The head of the 1 ← 0 band of ¹³⁰Te³⁴S

For the ³Σ⁻ state of ¹³⁰Te³⁴S, with electron spin ignored, let ρ = r/(2.245 Å) > 0 be the scaled bond length and z = 1 − 1/ρ. At rotational quantum number J, in cm⁻¹,

H_J = 0.1242(−d²/dρ² + J(J + 1)/ρ²) + V, V = 424700z² − 529000z³ − 432000z⁴ − 775000z⁵ + 30000000z⁶.

The constant B = 0.1242 belongs to the reduced mass 26.927 u. V was fitted to B3LYP/def2-TZVPP energies from 2.05 to 2.53 Å (rms error 1 cm⁻¹ about its unrounded minimum) and made to keep a single well outside that range; the rounded numbers define H_J.

Its eigenvalues are E(v, J), v = 0, 1, …. The R branch has lines R(J) = E(1, J + 1) − E(0, J). Find a J at which they stop rising and turn back, and prove it. All claims are about this model, not about experiment.

Bounds, including derived ones, are rounded outwards (lower ones down, upper ones up). Widths come from the rounded bounds, not all of which are printed.

An uncertified grid solution has rotational constants B₀ = 0.1239732 and B₁ = 0.1235181. With m = J + 1 the lines are then near 456.60 + 0.2474913m − 0.0004551m², highest at J ≈ 270.9. The centrifugal term −4Dm³, with D = 0.1242²/424700 = 3.63×10⁻⁸, moves this to 242.53, and the grid's own lines peak at J = 236. A proof needs opposite signs for

R(236) − R(235) = E(1, 237) − E(1, 236) − E(0, 236) + E(0, 235),
R(237) − R(236) = E(1, 238) − E(1, 237) − E(0, 237) + E(0, 236).

Upper bounds alone decide neither. Sharp lower bounds up to v = 1 need a rough one on v = 2. Sturm's theorem gives V ≥ 332000(z + 0.0029)² − 14 on z < 1. This Kratzer potential has the exact levels 332000·1.0029²·(1 − g/n²) − 14, with g = 332000/0.1242 = 2673107.89 and n = v + ½ + √(g + (J + ½)²). Hence E(2, 235) ≥ 7761.3 (n = 1654.337807), E(2, 236) ≥ 7817.6 (n = 1654.480672), E(2, 237) ≥ 7874.2 (n = 1654.624130) and E(2, 238) ≥ 7930.9 (n = 1654.768181).

At J = 237, the 2 functions ρ^(1798 + k) exp(−1764ρ), k = 0, 1, have Ritz values θ = 7105.866, 7536.499, rounded up. The residuals (H − θᵢ)φᵢ of the Ritz vectors have the Gram matrix

G ≈ [35.93, −9.742; −9.742, 140.3].

The distances to 7874.2 are d = 768.3, 337.7. Lehmann's lower bounds are the eigenvalues of the matrix form of Temple's formula,

θᵢδᵢⱼ − Gᵢⱼ/√(dᵢdⱼ) ≈ [7105.818, 0.019; 0.019, 7536.083],

namely E(0, 237) ≥ 7105.818 and E(1, 237) ≥ 7536.083.

The table's first two rows take their upper bounds from ρ^1798 to ρ^1799, times exp(−1764ρ), and each later row adds one power at either end. Widths of enclosures are relative to 2B = 0.2484, the spacing of lines near the band's origin. Bounds that are not printed are kept to 7 decimals. Lehmann's times leave out optimizing the Kratzer potential and the exponents.

lower bounds | width of E(0, 237) | width of E(1, 237) | R(236) − R(235) | R(237) − R(236) | time
Kratzer | 8570% | 22800% | [−78, 79] | [−78, 79] | 200 ms
Lehmann, 2 functions | 19% | 167% | [−0.47, 0.47] | [−0.48, 0.49] | 20 ms
Lehmann, 4 functions | 0.074% | 164% | [−0.41, 0.41] | [−0.41, 0.41] | 20 ms
Lehmann, 6 functions | 0.0062% | 0.099% | [0.00075, 0.00129] | [−0.00044, 0.00008] | 30 ms
Lehmann, 8 functions | 4.0×10⁻⁵% | 0.0014% | [0.0010170, 0.0010238] | [−0.0001880, −0.0001797] | 40 ms
Lehmann, 10 functions | 4.0×10⁻⁵% | 4.0×10⁻⁵% | [0.0010204, 0.0010209] | [−0.0001838, −0.0001833] | 50 ms

Both signs are first decided with 8 functions. The last row gives

J | E(0, J) | E(1, J + 1) | R(J)
235 | [6992.4369088, 6992.4369089] | [7479.8000232, 7479.8000234] | [487.3631143, 487.3631146]
236 | [7049.0255461, 7049.0255462] | [7536.3896812, 7536.3896813] | [487.3641350, 487.3641352]
237 | [7105.8374004, 7105.8374005] | [7593.2013519, 7593.2013521] | [487.3639514, 487.3639517]

So the R branch of ¹³⁰Te³⁴S turns back at J = 236, about 30.8 cm⁻¹ above the band's origin. The rigid estimate 270.9 is 35 lines too late, and the corrected one, 242.53, is 7 lines too late.

Gaps and ratios use the printed bounds unless stated. Intermediate decimals and uncertified values are each rounded from full precision, but the formula for the lines and both estimates of J use the printed constants.